An exciton on an ionized donor in a cavity of radius 1.5: a lower bound from the local energy, built term by term

Particles 1 and 2 move with masses 1 and 1 and charges −1 and 1, around a fixed particle 3 of charge 1. The distances of 1 and 2 from 3 are a and b, and from each other u. Throughout, ∇² stands for Σ∇ᵢ²/mᵢ and ∇f·∇g for Σ∇ᵢf·∇ᵢg/mᵢ, summed over the moving particles. A hard wall confines them to a ≤ 1.5 and b ≤ 1.5. E is the ground-state energy. In units with ħ = 1, in which the Coulomb energy of unit charges at unit distance is 1,
  H = −∇²/2 + V, with V = −1/a + 1/b − 1/u.
A large variational calculation gives E ≈ 2.89466 (computed). The task is to prove a lower bound without a basis set.

The configurations are |a − b| ≤ u ≤ a + b, with a ≤ 1.5 and b ≤ 1.5. The cosines of the triangle's angles at 1, 2 and 3 are c₁ = (a² + u² − b²)/(2au), c₂ = (b² + u² − a²)/(2bu) and c = (a² + b² − u²)/(2ab). The lowest state is unique and has no nodes, so it is a function of a, b and u. With Δ = ∇²,
  |∇a|² = 1, |∇b|² = 1, |∇u|² = 2, ∇a·∇b = 0, ∇a·∇u = c₁, ∇b·∇u = c₂, Δa = 2/a, Δb = 2/b, Δu = 4/u.

The local energy of φ = exp(−S) is
  W = Hφ/φ = V + ΔS/2 − |∇S|²/2.
For any state ψ of this form, integration by parts gives ⟨ψ|H − W|ψ⟩ = ∫|∇ψ − ψ∇φ/φ|²/2 ≥ 0, so E ≥ inf W (Barta's inequality). Here S must be finite inside the region. It may have cusps, but no kink across a surface, which would add a delta function to W. W is concave in the coefficients of S, so optimizing them is a convex problem with one constraint for each configuration, and only a few constraints are active. Adding a multiple of f to S changes W at the rate Δf/2 − ∇S·∇f. It can raise the best bound by at most its coefficient times the sum of these rates, weighted by the active constraints' Lagrange multipliers. Limits are for ε → 0⁺. Where W diverges, the constraint is that its leading coefficient is not negative, and the rates are those of that coefficient. The rates use the printed coefficients. Multipliers and optimized values are only computed. The multipliers add up to 1, apart from those where W diverges, and negligible ones are left out. “Proved” means that W ≥ the bound, with its denominators cleared, was verified rigorously for all configurations by Bernstein subdivision. Proved bounds are rounded down, and the gaps and their percentages come from the bounds and E as printed.

Start with S = αa + βb + γu + δ ln(2.25 − a²) + η ln(2.25 − b²), for which
  W = (α − 1)/a + (β + 1)/b + (2γ − 1)/u − γ² − 3δ/(2.25 − a²) − 2δa²/(2.25 − a²)² − 3η/(2.25 − b²) − 2ηb²/(2.25 − b²)² − (α − 2δa/(2.25 − a²))²/2 − (β − 2ηb/(2.25 − b²))²/2 − γc₁(α − 2δa/(2.25 − a²)) − γc₂(β − 2ηb/(2.25 − b²)).
With η = −1, δ = −0.6, γ = 0.5, β = −0.2 and α = 1, E ≥ 1.69 is proved, which leaves a gap of 1.2 to the computed E.
At the optimum, the active constraints are:
  (1) a = 0.94, b = 0.79, u = 1.73 (in line on opposite sides of 3): multiplier 1
  (2) a = 1 − ε, b = 1.5 − ε, u = 1 (particle 2 at the wall, 41° apart as seen from 3): ε²W → −η²/2 − η/2, multiplier 2.2
  (3) a = ε, b = 1 + ε, u = 1 (particle 1 at 3, in line on the same side of 3): εW → α − 1, multiplier 1.2
  (4) a = 1, b = 1, u = ε (particles 1 and 2 together): εW → 2γ − 1, multiplier 1.2
Constraint (1) lies on a = b + ℓ, u = 2b + ℓ for some ℓ, where
  W = (β + 1)/b + (2γ − 1)/(2b + ℓ) − 12δ/((3 + 2b + 2ℓ)(3 − 2b − 2ℓ)) − 32δ(b + ℓ)²/((3 + 2b + 2ℓ)²(3 − 2b − 2ℓ)²) − 12η/(9 − 4b²) − 32ηb²/(9 − 4b²)² + (α − 1)/(b + ℓ) − (α + γ − 8δ(b + ℓ)/((3 + 2b + 2ℓ)(3 − 2b − 2ℓ)))²/2 − (β + γ − 8ηb/(9 − 4b²))²/2.

Each new term comes from a scan of simple ones, with constants sized from the variational wave function. Every candidate in turn is added, with all the coefficients roughly optimized, and one is picked by how much of the gap it closes, with a penalty for a long Δf. The other candidates shown are sampled afterwards, favouring those that gain, but leaving out any that beat it or nearly tie. Pairs of the candidates shown are tried too, though some may be skipped. A pair is kept only if it looks clearly better than those tried that include the term picked and have no tiny coefficient. The search also tries dropping a term that it added earlier, or changing any constant in it. These tries are reported only when they are adopted.

Round 1. About 220 candidates are tried for a term ζf, including these:
  f = a⁴, Δf = 20a².
  f = (u − a)²/(5 + a + u)³, Δf = −4(u − a)/(a(5 + a + u)³) + 8(u − a)/(u(5 + a + u)³) + 2(3 − 2c₁)/(5 + a + u)³ − 6(u − a)²/(a(5 + a + u)⁴) − 12(u − a)²/(u(5 + a + u)⁴) − 12(u − a)/(5 + a + u)⁴ + 12(3 + 2c₁)(u − a)²/(5 + a + u)⁵.
  f = au/(a + b + u), Δf = (a⁴ + 4a³b − 2a³u + 4a²b² − a²u² − 2ab²u − b⁴ + 3b²u² + 2bu³)/(abu(a + b + u)²).
  f = u²/(a + b), Δf = 12/(a + b) − 2u²/(a(a + b)²) − 2u²/(b(a + b)²) − 4u(c₁ + c₂)/(a + b)² + 4u²/(a + b)³.
  f = a/(0.5 + b + u), Δf = 2/(a(0.5 + b + u)) − 2a/(b(0.5 + b + u)²) − 4a/(u(0.5 + b + u)²) − 2c₁/(0.5 + b + u)² + 2a(3 + 2c₂)/(0.5 + b + u)³.
With all the coefficients optimized again:
  f | rates at (1), (2), (3), (4) | weighted sum | best ζ | bound
  a⁴ | 1.1, 0, 0, 0 | 1.1 | 0.063 | 1.76
  (u − a)²/(5 + a + u)³ | −0.00058, 0, −0.012, −0.023 | −0.043 | −49 | 1.73
  au/(a + b + u) | −0.79, 0, 0.5, 1 | 1.0 | 0.44 | 2.08
  u²/(a + b) | −3.6, 0, −1, 0 | −4.8 | −0.15 | 2.27
  a/(0.5 + b + u) | −0.10, 0, 0.4, −0.89 | −0.69 | no gain (meaning under about 1% of what is left to gain)
Keep u²/(a + b), so that S = αa + βb + γu + δ ln(2.25 − a²) + η ln(2.25 − b²) + ζu²/(a + b).
With ζ = −0.15, η = −1, δ = −0.8, γ = 0.5, β = 0.09 and α = 0.91, E ≥ 2.25 is proved, which leaves a gap of 0.64.
At the optimum, the active constraints are:
  (1) a = 0.964, b = 0.855, u = 1.451 (106° apart as seen from 3): multiplier 0.72
  (2) a = 0.114, b = 0.617, u = 0.503 (in line on the same side of 3): multiplier 0.15
  (3) a = 0.94, b = 0.7, u = 0.24 (in line on the same side of 3): multiplier 0.13
  (4) a = 1 − ε, b = 1.5 − ε, u = 1 (particle 2 at the wall, 41° apart as seen from 3): ε²W → −η²/2 − η/2, multiplier 2.2

Round 2. About 220 candidates are tried for a term κf, including these:
  f = (a − b)/(5 + a + b), Δf = 2/(a(5 + a + b)) − 2/(b(5 + a + b)) − 2(a − b)/(a(5 + a + b)²) − 2(a − b)/(b(5 + a + b)²) + 4(a − b)/(5 + a + b)³.
  f = ab/(a + b + u), Δf = 2a/(b(a + b + u)) + 2b/(a(a + b + u)) − 2a(2 + c₂)/(a + b + u)² − 4ab/(u(a + b + u)²) − 2b(2 + c₁)/(a + b + u)² + 4ab(2 + c₁ + c₂)/(a + b + u)³.
  f = u/(0.5 + a + b), Δf = 4/(u(0.5 + a + b)) − 2(c₁ + c₂)/(0.5 + a + b)² − 2u/(a(0.5 + a + b)²) − 2u/(b(0.5 + a + b)²) + 4u/(0.5 + a + b)³.
  f = a²/(2 + a), Δf = 6/(2 + a) − 6a/(2 + a)² + 2a²/(2 + a)³.
  f = b³, Δf = 12b.
With all the coefficients optimized again:
  f | rates at (1), (2), (3), (4) | weighted sum | best κ | bound
  (a − b)/(5 + a + b) | −0.14, 1.4, −0.36, 0 | 0.062 | 5.3 | 2.44
  ab/(a + b + u) | −0.31, 3.5, −1.1, 0 | 0.16 | 0.25 | 2.29
  u/(0.5 + a + b) | −0.44, 0.66, 3.0, 0 | 0.17 | no gain
  a²/(2 + a) | −0.58, 1.3, −0.60, 0 | −0.30 | −0.29 | 2.34
  b³ | 1.8, 2.4, 3.6, 0 | 2.1 | 0.12 | 2.48
Keep b³, so that S = αa + βb + γu + δ ln(2.25 − a²) + η ln(2.25 − b²) + ζu²/(a + b) + κb³.
With κ = 0.12, ζ = −0.17, η = −0.99, δ = −0.73, γ = 0.54, β = −0.16 and α = 0.94, E ≥ 2.46 is proved, which leaves a gap of 0.43.
At the optimum, the active constraints are:
  (1) a = 0.95, b = 0.57, u = 0.38 (in line on the same side of 3): multiplier 0.368
  (2) a = 0.97, b = 1.11, u = 2.08 (in line on opposite sides of 3): multiplier 0.3
  (3) a = 0.92, b = 0.96, u = 1.63 (120° apart as seen from 3): multiplier 0.22
  (4) a = 0.083, b = 0.351, u = 0.268 (in line on the same side of 3): multiplier 0.11
  (5) a = 0.974, b = 1.456, u = 0.482 (in line on the same side of 3): multiplier 0.002

Round 3. About 220 candidates are tried for a term νf, including these:
  f = a/(5 + b + u), Δf = 2/(a(5 + b + u)) − 2a/(b(5 + b + u)²) − 4a/(u(5 + b + u)²) − 2c₁/(5 + b + u)² + 2a(3 + 2c₂)/(5 + b + u)³.
  f = u², Δf = 12.
  f = (b − u)³/(0.2 + a)², Δf = 6(b − u)²/(b(0.2 + a)²) − 12(b − u)²/(u(0.2 + a)²) + 6(3 − 2c₂)(b − u)/(0.2 + a)² − 4(b − u)³/(a(0.2 + a)³) + 12c₁(b − u)²/(0.2 + a)³ + 6(b − u)³/(0.2 + a)⁴.
  f = (a − b)/(2 + a + b), Δf = −4(2 + 3a + 3b + a² + ab + b²)(a − b)/(ab(2 + a + b)³).
  f = u/(2 + a + b), Δf = 4/(u(2 + a + b)) − 2(c₁ + c₂)/(2 + a + b)² − 2u/(a(2 + a + b)²) − 2u/(b(2 + a + b)²) + 4u/(2 + a + b)³.
  f = abu, Δf = 4ab/u + 2au/b + 2bu/a + 2ac₂ + 2bc₁.
With all the coefficients optimized again:
  f | rates at (1), (2), (3), (4), (5) | weighted sum | best ν | bound
  a/(5 + b + u) | −0.38, −0.083, −0.10, 2.0, 0.77 | 0.035 | 0.75 | 2.49
  u² | 4.2, −16, −6.2, 6.1, −15 | −4.0 | −0.036 | 2.55
  (b − u)³/(0.2 + a)² | 2.2, 3.2, 0.31, −0.40, −9.7 | 1.8 | 0.011 | 2.49
  (a − b)/(2 + a + b) | −0.85, 0.10, −0.070, 4.3, 4.4 | 0.18 | 1.3 | 2.63
  u/(2 + a + b) | 0.84, −0.69, −0.49, 2.5, −3.4 | 0.26 | 0.62 | 2.56
  abu | 1.5, −9.5, −3.7, 1.1, −36 | −3.1 | −0.024 | 2.53
Keep (a − b)/(2 + a + b), so that S = αa + βb + γu + δ ln(2.25 − a²) + η ln(2.25 − b²) + ζu²/(a + b) + κb³ + ν(a − b)/(2 + a + b).
With ν = 1.3, κ = 0.1, ζ = −0.14, η = −0.99, δ = −0.99, γ = 0.54, β = 0.17 and α = 0.36, E ≥ 2.61 is proved, which leaves a gap of 0.28.
At the optimum, the active constraints are:
  (1) a = 0.36, b = 0.72, u = 0.75 (81° apart as seen from 3): multiplier 0.5012
  (2) a = 1.03, b = 1.17, u = 2.2 (in line on opposite sides of 3): multiplier 0.27
  (3) a = 0.73, b = 0.45, u = 0.28 (in line on the same side of 3): multiplier 0.22
  (4) a = 1.4, b = 0.7, u = 0.7 (in line on the same side of 3): multiplier 0.008
  (5) a = 0.97, b = 1.47, u = 0.5 (in line on the same side of 3): multiplier 0.0008

Round 4. About 210 candidates are tried for a term τf, including these:
  f = (a − b)/(0.3 + u), Δf = 2/(a(0.3 + u)) − 2/(b(0.3 + u)) − 4(a − b)/(u(0.3 + u)²) + 2(c₂ − c₁)/(0.3 + u)² + 4(a − b)/(0.3 + u)³.
  f = a²/(10 + a + b + u), Δf = 6/(10 + a + b + u) − 2a²/(b(10 + a + b + u)²) − 4a²/(u(10 + a + b + u)²) − 2a(3 + 2c₁)/(10 + a + b + u)² + 4a²(2 + c₁ + c₂)/(10 + a + b + u)³.
  f = a²u, Δf = 4a²/u + 6u + 4ac₁.
  f = bu, Δf = 4b/u + 2u/b + 2c₂.
  f = bu/(b + u), Δf = −2(a²bu − 2b⁴ − b³u − bu³ − u⁴)/(bu(b + u)³).
With all the coefficients optimized again:
  f | rates at (1), (2), (3), (4), (5) | weighted sum | best τ | bound
  (a − b)/(0.3 + u) | 1.3, 0.12, −13, −6.4, 20 | −2.2 | −0.019 | 2.654
  a²/(10 + a + b + u) | 0.163, −0.160, −0.0478, −1.93, 0.329 | 0.013 | no gain
  a²u | 1.9, −9.5, 4.0, −31, −28 | −1.0 | no gain
  bu | 1.7, −10, 1.9, −5.5, −57 | −1.5 | −0.035 | 2.666
  bu/(b + u) | 0.059, −1.7, 0.31, −2.5, −18 | −0.40 | −0.070 | 2.649
Keep bu, so that S = αa + βb + γu + δ ln(2.25 − a²) + η ln(2.25 − b²) + ζu²/(a + b) + κb³ + ν(a − b)/(2 + a + b) + τbu.
With τ = −0.03, ν = 1.2, κ = 0.12, ζ = −0.13, η = −0.99, δ = −0.98, γ = 0.545, β = 0.14 and α = 0.42, E ≥ 2.65 is proved, which leaves a gap of 0.24.
At the optimum, the active constraints are:
  (1) a = 0.47, b = 0.71, u = 0.84 (88° apart as seen from 3): multiplier 0.62
  (2) a = 0.29, b = 1.31, u = 1.33 (88° apart as seen from 3): multiplier 0.11
  (3) a = 0.84, b = 0.48, u = 0.36 (in line on the same side of 3): multiplier 0.1
  (4) a = 1.25, b = 0.56, u = 0.69 (in line on the same side of 3): multiplier 0.09
  (5) a = 1.08, b = 0.92, u = 2 (in line on opposite sides of 3): multiplier 0.08
  (6) a = 1.5 − ε, b = 1.5 − ε − 0.002ε², u = 0.002ε² (particles 1 and 2 together, both at the wall): ε²W → −δ²/2 − η²/2 + 1000γ − δ/2 − η/2 + 1500τ − 500, multiplier 0.00044

Round 5. About 210 candidates are tried for a term ξf, including these:
  f = b⁴, Δf = 20b².
  f = b², Δf = 6.
  f = b²/(10 + a + b + u), Δf = 6/(10 + a + b + u) − 2b²/(a(10 + a + b + u)²) − 4b²/(u(10 + a + b + u)²) − 2b(3 + 2c₂)/(10 + a + b + u)² + 4b²(2 + c₁ + c₂)/(10 + a + b + u)³.
  f = ln(0.3 + u²), Δf = 12/(0.3 + u²) − 8u²/(0.3 + u²)².
  f = 1/(2 + a + b), Δf = −2/(a(2 + a + b)²) − 2/(b(2 + a + b)²) + 4/(2 + a + b)³.
  f = (b − u)²/(2 + b + u)³, Δf = 4(b − u)/(b(2 + b + u)³) − 8(b − u)/(u(2 + b + u)³) + 2(3 − 2c₂)/(2 + b + u)³ − 6(b − u)²/(b(2 + b + u)⁴) − 12(b − u)²/(u(2 + b + u)⁴) + 12(b − u)/(2 + b + u)⁴ + 12(3 + 2c₂)(b − u)²/(2 + b + u)⁵.
  f = (a − b)²/(0.5 + a + b)², Δf = 4(a − b)/(a(0.5 + a + b)²) − 4(a − b)/(b(0.5 + a + b)²) + 4/(0.5 + a + b)² − 4(a − b)²/(a(0.5 + a + b)³) − 4(a − b)²/(b(0.5 + a + b)³) + 12(a − b)²/(0.5 + a + b)⁴.
With all the coefficients optimized again:
  f | rates at (1), (2), (3), (4), (5), (6) | weighted sum | best ξ | bound
  b⁴ | 3.5, −34, 2.4, 3.1, 3.0, 0 | −0.81 | −0.033 | 2.684
  b² | 1.44, −12.0, 3.16, 2.97, −0.235, 0 | 0.14 | 0.19 | 2.689
  b²/(10 + a + b + u) | 0.099, −0.88, 0.26, 0.25, −0.0046, −13 | 0.0070 | 1.0 | 2.672
  ln(0.3 + u²) | −0.29, −6.6, 7.1, −3.7, −3.9, 0 | −0.84 | −0.026 | 2.673
  1/(2 + a + b) | −0.028, 0.26, −0.051, 0.18, 0.21, 0 | 0.039 | 0.56 | 2.679
  (b − u)²/(2 + b + u)³ | 0.0257, 0.0104, 0.217, 0.112, −0.0207, −115 | −0.0034 | no gain
  (a − b)²/(0.5 + a + b)² | 0.68, −1.9, −0.10, −0.82, 0.26, 0 | 0.15 | no gain
Keep b², so that S = αa + βb + γu + δ ln(2.25 − a²) + η ln(2.25 − b²) + ζu²/(a + b) + κb³ + ν(a − b)/(2 + a + b) + τbu + ξb².
With ξ = 0.2, τ = −0.05, ν = 1, κ = 0.06, ζ = −0.14, η = −0.994, δ = −0.96, γ = 0.575, β = −0.122 and α = 0.483, E ≥ 2.68 is proved, which leaves a gap of 0.21.
At the optimum, the active constraints are:
  (1) a = 0.41, b = 0.95, u = 1.07 (95° apart as seen from 3): multiplier 0.564
  (2) a = 1.17, b = 0.5, u = 0.67 (in line on the same side of 3): multiplier 0.22
  (3) a = 0.84, b = 0.44, u = 0.4 (in line on the same side of 3): multiplier 0.14
  (4) a = 0.27, b = 1.25, u = 1.2 (73° apart as seen from 3): multiplier 0.07
  (5) a = 0.83, b = 1.43, u = 0.6 (in line on the same side of 3): multiplier 0.006
  (6) a = 0.4ε, b = 1.4ε, u = ε (both at 3, in line on the same side of 3): εW → 5α/2 + 5β/7 + 2γ + 27395ζ/10206 + 25ν/28 − 39/14, multiplier 0.00086
  (7) a = 1.5 − ε − 0.002ε², b = 1.5 − ε, u = 0.002ε² (particles 1 and 2 together, both at the wall): ε²W → −δ²/2 − η²/2 + 1000γ − δ/2 − η/2 + 1500τ − 500, multiplier 0.0006

Round 6. About 200 candidates are tried for a term θf, including these:
  f = au/(a + u), Δf = 2(2a⁴ + a³u − ab²u + au³ + u⁴)/(au(a + u)³).
  f = ln(0.5 + a), Δf = 2/(a(0.5 + a)) − 1/(0.5 + a)².
  f = (b − u)/(2 + a), Δf = 2/(b(2 + a)) − 4/(u(2 + a)) − 2(b − u)/(a(2 + a)²) + 2c₁/(2 + a)² + 2(b − u)/(2 + a)³.
  f = (a² − b²)², Δf = 8a² + 8b².
  f = b²u, Δf = 4b²/u + 6u + 4bc₂.
  f = ln(0.3 + u), Δf = 4/(u(0.3 + u)) − 2/(0.3 + u)².
With all the coefficients optimized again:
  f | best θ | bound
  au/(a + u) | 0.089 | 2.716
  ln(0.5 + a) | no gain
  (b − u)/(2 + a) | 0.070 | 2.693
  (a² − b²)² | −0.0066 | 2.706
  b²u | 0.070 | 2.731
  ln(0.3 + u) | 0.058 | 2.723
Keep b²u, so that S = αa + βb + γu + δ ln(2.25 − a²) + η ln(2.25 − b²) + ζu²/(a + b) + κb³ + ν(a − b)/(2 + a + b) + τbu + ξb² + θb²u.
With θ = 0.07, ξ = 0.4, τ = −0.17, ν = 1, κ = −0.04, ζ = −0.13, η = −1, δ = −0.97, γ = 0.604, β = −0.25 and α = 0.49, E ≥ 2.721 is proved, which leaves a gap of 0.17.

In all, S = 0.49a − 0.25b + 0.604u − 0.97 ln(2.25 − a²) − ln(2.25 − b²) − 0.13u²/(a + b) − 0.04b³ + (a − b)/(2 + a + b) − 0.17bu + 0.4b² + 0.07b²u
gives E ≥ 2.721. The gap is 14% of the first one. Optimized, all the terms give 2.731, and leaving out one that was added earlier would give:
  without u²/(a + b): 2.33
  without b³: 2.727
  without (a − b)/(2 + a + b): 2.67
  without bu: 2.67
  without b²: 2.67